An electron in a disc with a harmonic potential and a Robin wall: local-energy bounds

In effective atomic units, H = −½∇² + 512r² acts in the 2D continuum region r < 0.25, with ∂ψ/∂r = ½ψ at r = 0.25. States go as e^(imφ). Bound E, the lowest level with m = 0, from both sides. Levels are counted within that sector.

Bounds, including intermediate ones, are rounded outwards (lower ones down, upper ones up). Gaps and shortfalls come from the printed numbers.

Since 512r² ≥ 0, and the lowest level without it is at least −2.064, E ≥ −2.064.

Put r = 0.25x and write the radial function as f(x). On 0 < x < 1,
  Hf = [−8x f″ − 8f′ + 32x³ f]/x.
The boundary condition is f′(1) = (1/8)f(1). If f > 0 inside, E lies between the extremes of the local energy e = Hf/f (Barta). For e to stay finite, f needs f′(0) = 0.

For f = a₀ + a₁x + a₂x² that means a₁ = 0 and a₀ − 7a₁ − 15a₂ = 0, so f = 15 + x². Then e = (−32 + 480x² + 32x⁴)/(15 + x²), which is least at x = 0 and greatest at x = 1, so −32/15 ≤ E ≤ 30.

Degree 3 allows:
  f = 9 − 4x² + 3x³,
  f′ = −8x + 9x²,
  f″ = −8 + 18x,
  x·Hf = 128x − 216x² + 288x³ − 128x⁵ + 96x⁶,
  e = (128 − 216x + 288x² − 128x⁴ + 96x⁵)/(9 − 4x² + 3x³).
Expand both polynomials in x^j(1 − x)^(5 − j):
j | numerator | denominator | ratio
0 | 128 | 9 | 14.2
1 | 424 | 45 | 9.4
2 | 704 | 86 | 8.2
3 | 848 | 81 | 10.5
4 | 512 | 39 | 13.1
5 | 168 | 8 | 21.0
The denominators are positive, so f has no other zero and e is a weighted mean of the ratios. Rows 2 and 5, rounded outwards, prove 8.1 ≤ E ≤ 21.0.

Degree 4 does better:
  f = 29 − 13x² + 3x³ + 5x⁴,
  f′ = −26x + 9x² + 20x³,
  f″ = −26 + 18x + 60x²,
  x·Hf = 416x − 216x² + 288x³ − 416x⁵ + 96x⁶ + 160x⁷,
  e = (416 − 216x + 288x² − 416x⁴ + 96x⁵ + 160x⁶)/(29 − 13x² + 3x³ + 5x⁴).
Expand both polynomials in x^j(1 − x)^(6 − j):
j | numerator | denominator | ratio
0 | 416 | 29 | 14.34
1 | 2280 | 174 | 13.10
2 | 5448 | 422 | 12.91
3 | 7312 | 531 | 13.77
4 | 5392 | 371 | 14.53
5 | 1832 | 141 | 12.99
6 | 328 | 24 | 13.67
Rows 2 and 4, rounded outwards, prove 12.90 ≤ E ≤ 14.54. Subdivision sharpens that to 13.38 ≤ E ≤ 14.35, with e least near x = 0.29.

The next level in the sector is Δ ≈ 113 higher. Polynomials fitted to flatten e about a numerical solution's energy, checked exactly, give:
degree | lower | upper | gap/Δ | seconds
4 | 13.27 | 13.89 | 0.0055 | 0.007
6 | 13.546 | 13.636 | 8.0e-4 | 0.01
8 | 13.58892 | 13.58932 | 3.5e-6 | 0.01
10 | 13.589097 | 13.589131 | 3.0e-7 | 0.02

At E ≈ 13.59 the eigenfunction's series begins 1 − 0.425x² + 0.295x⁴, and f/29 begins 1 − 0.448x² + 0.103x³ + 0.172x⁴. The printed f of degree 4 has ⟨r⟩ ≈ 0.1596, against 0.1596 for the eigenfunction (both uncertified). Its bounds are 0.0086 Δ apart, while its mean energy is only 2.1e-7 Δ above E (from unrounded values). The comparison bound falls short of the best upper bound by 0.14 Δ (potential's minimum).

Local-energy bounds on the same level with ∂ψ/∂r = −σψ at r = 0.25:
σ | lower | upper
0 | 15.31 | 15.32
4 | 25.67 | 25.68
40 | 46.15 | 46.16
∞ (ψ = 0) | 53.08 | 53.09